Free energy of the three-state Potts antiferromagnet on the square lattice with second neighbours

The infinite square lattice with second neighbours has a site at each integer (x,y). Sites that differ by (1,0) or (0,1) share a bond of type 1, and those that differ by (1,−1) or (1,1) share a bond of type 2. Each site has one of the colours a, b, c, and δᵢⱼ is 1 for equal colours and 0 otherwise. The Boltzmann weight has a factor (1/3)^δᵢⱼ for each bond of type 1 and (1/2)^δᵢⱼ for each bond of type 2. Bound κ = lim Z^(1/N), where Z sums these weights on a rectangle of N sites with free boundaries. The free energy per site is −kT ln κ.

Bounds are rounded outwards (lower ones down, upper ones up). Gaps and percentages come from the printed numbers.

Let λₙ and μₙ be the growth factors of Z per row on an open strip and on a cylinder, with rows of n sites. Building Z column by column instead uses a matrix S that is symmetric, because the weights are mirror symmetric. Rayleigh's principle for S, with half of a strip as trial vector, gives κ^(n−m) ≥ λₙ/λₘ for odd m < n, and tr Sⁿ gives κⁿ ≤ μₙ for even n (Calkin–Wilf).

Each growth factor is the top eigenvalue of a transfer matrix T. Rows equivalent under spatial symmetry or any permutation of the states form one class. Entry (i, j) sums the weights of all rows of class j that can follow one of class i.

Strip of 1, on a alone: λ₁ = 7/3.
Strip of 2, on aa, ab: 108T = [73 288; 48 219], so λ₂ = (146 + √19153)/108 ≈ 2.6333.
Cylinder of 2, joined both ways round, on aa, ab: 1296T = [289 3024; 168 1737], so μ₂ = (1013 + 4√64513)/1296 ≈ 1.5656.
Strip of 3, on aaa, aab, aba, abc: 3888T = [865 6120 8640 3240; 510 4080 4590 4320; 480 3060 4059 3132; 180 2880 3132 4032] maps (50, 35, 28, 26) to (583610, 409140, 326184, 302328), so 302328/26 ≤ 3888λ₃ ≤ 409140/35. Numerically, λ₃ ≈ 2.9986.
Cylinder of 3, on aaa, aab, abc: 46656T = [3457 101736 23328; 1884 43236 24624; 432 24624 25056] maps (47, 24, 16) to (2977391, 1520196, 1012176), so 1012176/16 ≤ 46656μ₃ ≤ 2977391/47. Numerically, μ₃ ≈ 1.3571.

Each eigenvalue lies between a Rayleigh quotient and the largest ratio (Tv)ᵢ/vᵢ of a positive vector (Collatz–Wielandt), and what follows uses those enclosures unrounded, or the exact values. The table takes the best m, and gives the least gap so far in ln κ over the estimated entropy, Δ ≈ 0.95 per site.
n | m | κ ≥ | κ ≤ | gap/Δ | time
2 | 1 | 1.1285 | 1.2513 | 11% | <0.01 s
3 | 1 | 1.1336 | – | 10% | <0.01 s
4 | 3 | 1.1395 | 1.1498 | 0.95% | <0.01 s
5 | 3 | 1.1396 | – | 0.94% | <0.01 s
6 | 5 | 1.1397 | 1.1411 | 0.13% | <0.01 s
7 | 5 | 1.1397 | – | 0.13% | <0.01 s
8 | 7 | 1.13972 | 1.13994 | 0.020% | 0.09 s
9 | 7 | 1.13972 | – | 0.020% | 0.08 s
10 | 9 | 1.139720 | 1.139757 | 0.0034% | 0.9 s
11 | 9 | 1.139720 | – | 0.0034% | 0.7 s
12 | 11 | 1.1397206 | 1.1397273 | 0.00062% | 10 s

Parity matters here: μ₃^(1/3) = 1.107 is below κ.

Altogether 0.1307831 ≤ ln κ ≤ 0.1307891. Averaging each interaction independently, like Pauling, gives κ ≈ 3 × (7/9)² × 25/36 = 1.2603, whose logarithm lies 11% of Δ above the upper bound.